Casimir bounds for Ni₅Fe₂ as a pentagonal bipyramid

Sites 1…5 are Ni²⁺ (s = 1); sites 6, 7 are Fe³⁺ (s = 5/2). H = Σ J Sᵢ·Sⱼ over 15 bonds (model values, cm⁻¹):
J = 30 on 1–6, 1–7, 2–6, 2–7, 3–6, 3–7, 4–6, 4–7, 5–6, 5–7
J = 8 on 1–2, 1–5, 2–3, 3–4, 4–5
Bound E₀, the lowest of its 8748 energies, by splitting H into solvable pieces.

Bounds are rounded outwards (lower ones down, upper ones up). Gaps come from the printed bounds.

If H is a sum of pieces, E₀ is at least the sum of their lowest eigenvalues. S(A) sums the spins on the sites A, so S(A)² = Σ s(s+1) + 2Σ Sᵢ·Sⱼ. Two such spins of sizes a and b, coupled to c (written a ⊗ b → c), have S(A)·S(B) = [c(c+1) − a(a+1) − b(b+1)]/2. Images are under the 20 symmetries generated by (2 5)(3 4), (6 7) and (1 2 3 4 5).

Minimizing each bond, E₀ ≥ −5×8×1×(1 + 1) − 10×30×1×(5/2 + 1) = −1130. That would need S₁·S(2,5,6,7) = −2×2 − 2×3.5 = −11, below its minimum −8.

A star is a site with some of its neighbours. A linear program shares the couplings among stars:
  26 S₆·S(1…5) ≥ −26×(5/2)×(5 + 1) = −390; likewise S₇·S(1…5)
  4 S₁·S(2,5,6,7) ≥ −4×1×(7 + 1) = −32; likewise S₂·S(1,3,6,7), S₃·S(2,4,6,7), S₄·S(3,5,6,7) and S₅·S(1,4,6,7)
Pairs in several pieces get their full J: 2×4 = 8 on 1–2; 26 + 4 = 30 on 1–6 (and pairs equivalent by symmetry). So E₀ ≥ −2×390 − 5×32 = −940. No weights do better: ⟨Sᵢ·Sⱼ⟩ = −1 on 1–2, 1–5, 2–3, 3–4, 4–5; −3 on 1–6, 1–7, 2–6, 2–7, 3–6, 3–7, 4–6, 4–7, 5–6, 5–7 obeys all such inequalities at this energy. But it makes S(1,2,6)² = 12.75 + 2×(−1 − 2×3) = −1.25, below its minimum 0.75.

Adding triangles:
  22 S₆·S(1…5) ≥ −22×(5/2)×(5 + 1) = −330; likewise S₇·S(1…5)
  2 S(1,2,6)² ≥ 2×(1/2)×(3/2) = 1.5 [10 images]
Pairs in several pieces get their full J: 2×4 = 8 on 1–2; 22 + 2×4 = 30 on 1–6 (and pairs equivalent by symmetry). Subtract the squares' s(s+1) terms, 20×8.75 + 40×2 = 255. So E₀ ≥ −2×330 + 10×1.5 − 255 = −900. Bicliques such as S(6,7)·S(1…5) gain nothing.

S(A)², S(B)² and S(A)·S(B) commute, so mixed pieces are solvable too, bonded or not:
  15 S(1,2)·S(6,7) + 4 S(1,2)² is least at 2 ⊗ 5 → 3: 15×(−12) + 4×6 = −156 [5 images]
Pairs in several pieces get their full J: 2×15 = 30 on 1–6 (and pairs equivalent by symmetry). Subtract the squares' s(s+1) terms, 40×2 = 80. So E₀ ≥ −5×156 − 80 = −860.

Any state's mean energy bounds E₀ from above. A collinear state with 6, 7 down frustrates 1–2, 1–5, 2–3, 3–4, 4–5 and gives −10×75 + 5×8 = −710. In a coupled state Sᵢ acts as gᵢS(A) (projection theorem), with g = 1 at first. Joining A to B adds the energy K times the product S(A)·S(B), where K = Σ J gᵢgⱼ over the bonds between them:
  Align S(1…5) to 5: g = 1/5, inner bonds 5×8×1 = 40.
  Align S(6,7) to 5: g = 1/2.
  S(1…5) with S(6,7), 5 ⊗ 5 → 0: product (0 − 30 − 30)/2 = −30, K = 10×30×(1/5)×(1/2) = 30, energy −900.
So E₀ ≤ 40 − 900 = −860, with S = 0.

method | certified E₀ | relative gap to −860.00
15 bonds | ≥ −1130.00 | 31%
+ 107 stars | ≥ −940.00 | 9.3%
+ 10 triangles | ≥ −900.00 | 4.7%
+ 41 bicliques | ≥ −900.00 | 4.7%
5 pieces as above | ≥ −860.00 | 0
SDP, ⟨O†O⟩ ≥ 0 for O linear in the spins (4 moments, <0.1 s) | ≥ −1175.00 | 37%
SDP, O quadratic (29 moments, <0.1 s) | ≥ −860.001 | <0.001%
collinear | ≤ −710.00 | 17%
coupled | ≤ −860.00 | 0

The bounds meet: E₀ = −860 cm⁻¹ exactly, and the coupled state minimizes every piece of the last split at once.